Certifying the spin gap of a C₁₂H₁₂ anion with one square in the Hubbard model

The neutral parent is C₁₂H₁₂, with the SMILES [CH2]C1=CC([CH2])=C1C=CC(=C)C=C. Its 12 carbons, numbered in that order, have one π orbital each, and the 12 bonds are 1–2–3–4–5, 6–7–8–9–10, 11–12, 2–6, 4–6 and 9–11. The Hamiltonian is H = −t Σ hᵢⱼ + U Σ nᵢ↑nᵢ↓, where hᵢⱼ = Σσ (c†ᵢσ cⱼσ + h.c.) hops along a bond. Here t = 1 and U = 3, so energies are in units of t.

For 13 π electrons in this finite lattice model, E(S) is the lowest energy with total spin S. Which spin lies lowest, and by how much?

Bounds are rounded outwards (lower ones down, upper ones up). Gaps and ratios come from the rounded numbers.

The Hückel levels are ±2.371, ±1.920, ±1.130, ±1, ±0.645 and 0 (twice), so 13 free electrons leave an open shell, with three in the two orbitals at 0. That level is spanned by |1⟩ − |3⟩ + |5⟩ and |3⟩ − |6⟩ + |8⟩ − |10⟩. The table has the first four of the six possible spins.

S | multiplets | free electrons | E(S) ≤ (Lanczos vector)
1/2 | 339,768 | −14.13 | −5.769
3/2 | 283,140 | −13.49 | −5.445
5/2 | 94,380 | −11.84 | −4.516
7/2 | 13,728 | −9.71 | −3.428

The trial states suggest Δ = E(3/2) − E(1/2) ≈ 0.324, but a positive lower bound on Δ needs a lower bound on E(3/2) above −5.769. We minimize ⟨H⟩ over moments for which ⟨A†B⟩ is a positive semidefinite matrix, and verify the dual solution in interval arithmetic. The sector enters as ⟨A†Z⟩ = 0 for Z = Σnᵢ − 13 and the total Sᶻ − S and S⁺, which annihilate a multiplet's top state. Moments are averaged over the symmetry (1↔5, 2↔4). Rung 0 draws A and B from 1, cᵢσ, nᵢ, nᵢ↑nᵢ↓, cᵢ↑cᵢ↓ and the spins Sᵢ, and each later rung adds a family, all together with adjoints, spin-rotated images and i ↔ j.

rung | added | moments | seconds | E(1/2) ≥ | E(3/2) ≥ | Δ ≥ | Δ ≤
0 | – | 648 and 648 | 1.3 | −11.132 | −10.486 | −4.717 | 5.687
1 | nᵢ↓cᵢ↑ on the 12 atoms | 932 and 932 | 2.0 | −6.835 | −6.426 | −0.657 | 1.390
2 | Sᶻᵢcⱼ↑ + S⁻ᵢcⱼ↓ on the 12 bonds | 1898 and 1898 | 11 | −6.288 | −5.900 | −0.131 | 0.843
3 | Sᶻᵢcₖ↑ + S⁻ᵢcₖ↓ on the 14 pairs i, k two bonds apart | 3815 and 3815 | 57 | −6.123 | −5.796 | −0.027 | 0.678

No rung proves Δ > 0: the last leaves 0.351 between the bounds on E(3/2), which is 1.1 times the expected gap. The differences of each rung's two lower bounds, 0.409, 0.388 and 0.327 from rung 1 on, are only estimates. At rung 2, a rotation-invariant mixture with only ⟨S²⟩ ≥ 15/4 has 963 moments and gives E(3/2) ≥ −6.348, a loss of 0.448. Keeping Sᶻ = 3/2 but dropping the condition on S⁺ gives −5.900, with no loss at these digits.

Some uncertified moments at rung 3, beside the symmetry-averaged trial states', are:

moment | S = 1/2, optimum | S = 1/2, trial | S = 3/2, optimum | S = 3/2, trial
⟨Sᶻ₁⟩ | 0.103 | 0.180 | 0.230 | 0.251
⟨Sᶻ₂⟩ | −0.020 | −0.066 | −0.022 | −0.097
⟨Sᶻ₃⟩ | 0.143 | 0.282 | 0.260 | 0.318
⟨Sᶻ₆⟩ | 0.051 | 0.032 | 0.154 | 0.193
⟨Sᶻ₇⟩ | −0.005 | −0.011 | 0.040 | 0.018
⟨Sᶻ₈⟩ | 0.044 | −0.009 | 0.129 | 0.122
⟨Sᶻ₉⟩ | −0.008 | 0.008 | 0.022 | 0.029
⟨Sᶻ₁₀⟩ | 0.093 | −0.035 | 0.321 | 0.375
⟨h₁₂⟩ | 1.223 | 1.267 | 1.147 | 1.239
⟨h₂₃⟩ | 0.871 | 0.798 | 0.846 | 0.802
⟨h₂₆⟩ | 0.736 | 0.733 | 0.758 | 0.739
⟨h₆₇⟩ | 1.122 | 1.127 | 1.029 | 1.002
⟨h₇₈⟩ | 1.161 | 1.218 | 1.119 | 1.163
⟨h₈₉⟩ | 0.958 | 0.921 | 0.975 | 1.019
⟨h₉,₁₀⟩ | 1.173 | 1.265 | 0.926 | 0.841
⟨h₉,₁₁⟩ | 0.798 | 0.722 | 0.957 | 0.943
electrons per orbital at −1.000 | 1.872 | 1.816 | 1.837 | 1.796
electrons per orbital at −0.645 | 1.804 | 1.799 | 1.711 | 1.839
electrons per orbital at 0.000 | 1.300 | 1.402 | 1.082 | 1.022
electrons per orbital at 0.645 | 0.360 | 0.284 | 0.769 | 0.995
electrons per orbital at 1.000 | 0.232 | 0.205 | 0.334 | 0.209

For other values of U the first rungs give these lower bounds on Δ.

U | E(1/2) ≤ | E(3/2) ≤ | difference | rung 1 | rung 2
1 | −10.901 | −10.417 | 0.484 | 0.275 | 0.400
2 | −8.135 | −7.749 | 0.386 | −0.225 | 0.120
4 | −3.723 | −3.443 | 0.280 | −0.995 | −0.331
8 | 2.587 | 2.766 | 0.179 | −1.665 | −0.723
16 | 12.108 | 12.215 | 0.107 | −1.962 | −0.866